First stop band of a dielectric stack of six layers

An infinite stack of period 1 has thicknesses d = 0.15, 0.05, 0.35, 0.25, 0.05 and 0.15 and permittivities ε = 12, 1, 2.25, 2, 4 and 3. Let ν be the period over the vacuum wavelength, and λ = (2πν)². At normal incidence −(p u′)′ = λ w u, with p = 1 and w = ε. Bound the edges ν₁ and ν₂ of the first gap.

Bounds are rounded outwards (lower ones down, upper ones up). Percentages come from the printed numbers, and those after “at least” are rounded down.

The edges are the two lowest antiperiodic eigenvalues λⱼ = 1/xⱼ, and by Hadamard's theorem the period's transfer matrix has (2 + tr T)/4 = Π(1 − λxⱼ). A layer with r = d/p, m = wd and φ² = λrm multiplies (u, pu′) by [[cos φ, r sin φ/φ], [−λm sin φ/φ, cos φ]]. The running product T is a power series with exact rational coefficients, shown here cut short and rounded:

through layer | r | m | T₁₁ | T₁₂ | T₂₁ | T₂₂
1 | 0.15 | 1.8 | 1 − 0.135λ + 0.0030375λ² | 0.15 − 0.00675λ | −1.8λ + 0.081λ² | 1 − 0.135λ + 0.0030375λ²
2 | 0.05 | 0.05 | 1 − 0.22625λ + 0.0072940λ² | 0.2 − 0.013708λ | −1.85λ + 0.090021λ² | 1 − 0.14375λ + 0.0035471λ²
3 | 0.35 | 0.7875 | 1 − 1.0116λ + 0.10289λ² | 0.55 − 0.10766λ | −2.6375λ + 0.55932λ² | 1 − 0.43906λ + 0.044554λ²
4 | 0.25 | 0.5 | 1 − 1.7334λ + 0.32033λ² | 0.8 − 0.25701λ | −3.1375λ + 1.2404λ² | 1 − 0.77656λ + 0.13221λ²
5 | 0.05 | 0.2 | 1 − 1.8953λ + 0.39128λ² | 0.85 − 0.29992λ | −3.3375λ + 1.6031λ² | 1 − 0.94156λ + 0.18776λ²
6 | 0.15 | 0.45 | 1 − 2.4297λ + 0.70153λ² | 1 − 0.47153λ | −3.7875λ + 2.5737λ² | 1 − 1.3578λ + 0.35900λ²

The full, unrounded product has
(2 + tr T)/4 ≈ 1 − 0.946875 λ + 0.265132 λ² − 0.0293144 λ³ + 0.00173028 λ⁴ − 6.34396×10⁻⁵ λ⁵ + …

The xⱼ are the Green's operator's eigenvalues, all positive, and Newton's identities give its traces sₙ = Σ xⱼⁿ:
s₁ = Σr Σm/4 = 1×3.7875/4 = 0.946875
s₂ ≈ 0.946875 s₁ − 0.265132 × 2 ≈ 0.366308
s₃ ≈ 0.946875 s₂ − 0.265132 s₁ + 0.0293144 × 3 ≈ 0.183744
s₄ ≈ 0.946875 s₃ − 0.265132 s₂ + 0.0293144 s₁ − 0.00173028 × 4 ≈ 0.0976986
s₅ ≈ 0.946875 s₄ − 0.265132 s₃ + 0.0293144 s₂ − 0.00173028 s₁ + 6.34396×10⁻⁵ × 5 ≈ 0.0532089

Since x₁ ≤ s₁, ν₁ ≥ 0.163 (Lyapunov, Krein). The ratio sₙ/sₙ₋₁ bounds x₁ from below, being a weighted mean of the xⱼ. Likewise the roots of (s₃ − xs₂)(s₅ − xs₄) = (s₄ − xs₃)² are Ritz values, and bound x₁ and x₂ from below. From these s₂ to s₅, x² − 0.75981x + 0.11442 ≈ 0, so x₁ ≥ 0.55284 and x₂ ≥ 0.206. Each leaves less of s₅ for the other: x₁⁵ + x₂⁵ ≤ s₅, with x₂ ≤ x₁, gives x₁ ≤ 0.55538 and x₂ ≤ 0.275. The exact traces confirm all four. Without rounding, in terms of ν = 1/(2π√x), and ending at other traces, against a true gap of about 0.1145 (uncertified, from the roots of 2 + tr T):

last trace | ν₁ | ν₂ | share of the gap proved
1 | ≥ 0.163 | ≥ 0.231 | none
2 | [0.204, 0.256] | ≥ 0.243 | none
3 | [0.211, 0.225] | ≥ 0.256 | 27.1%
4 | [0.2128, 0.2169] | [0.272, 0.518] | 48.1%
5 | [0.21356, 0.21406] | [0.303, 0.350] | 77.7%
6 | [0.213693, 0.213730] | [0.3223, 0.3314] | 94.8%
7 | [0.2137035, 0.2137061] | [0.3271, 0.3288] | 99.0%
8 | [0.2137042, 0.2137045] | [0.32802, 0.32829] | 99.8%
9 | [0.2137043, 0.2137044] | [0.328174, 0.328218] | 99.97%

Nine traces take 45 ms and forbid 0.2137044 < ν < 0.328174, a band 42% as wide as its central frequency. By their upper bounds, the two edges supply at least 58% and 24% of s₁, and 92% and 7.0% of s₃. The travel time is Σ√(rm) ≈ 0.5196 + 0.05000 + 0.5250 + 0.3536 + 0.1000 + 0.2598, so Bragg's condition gives ν ≈ 0.277, inside the gap.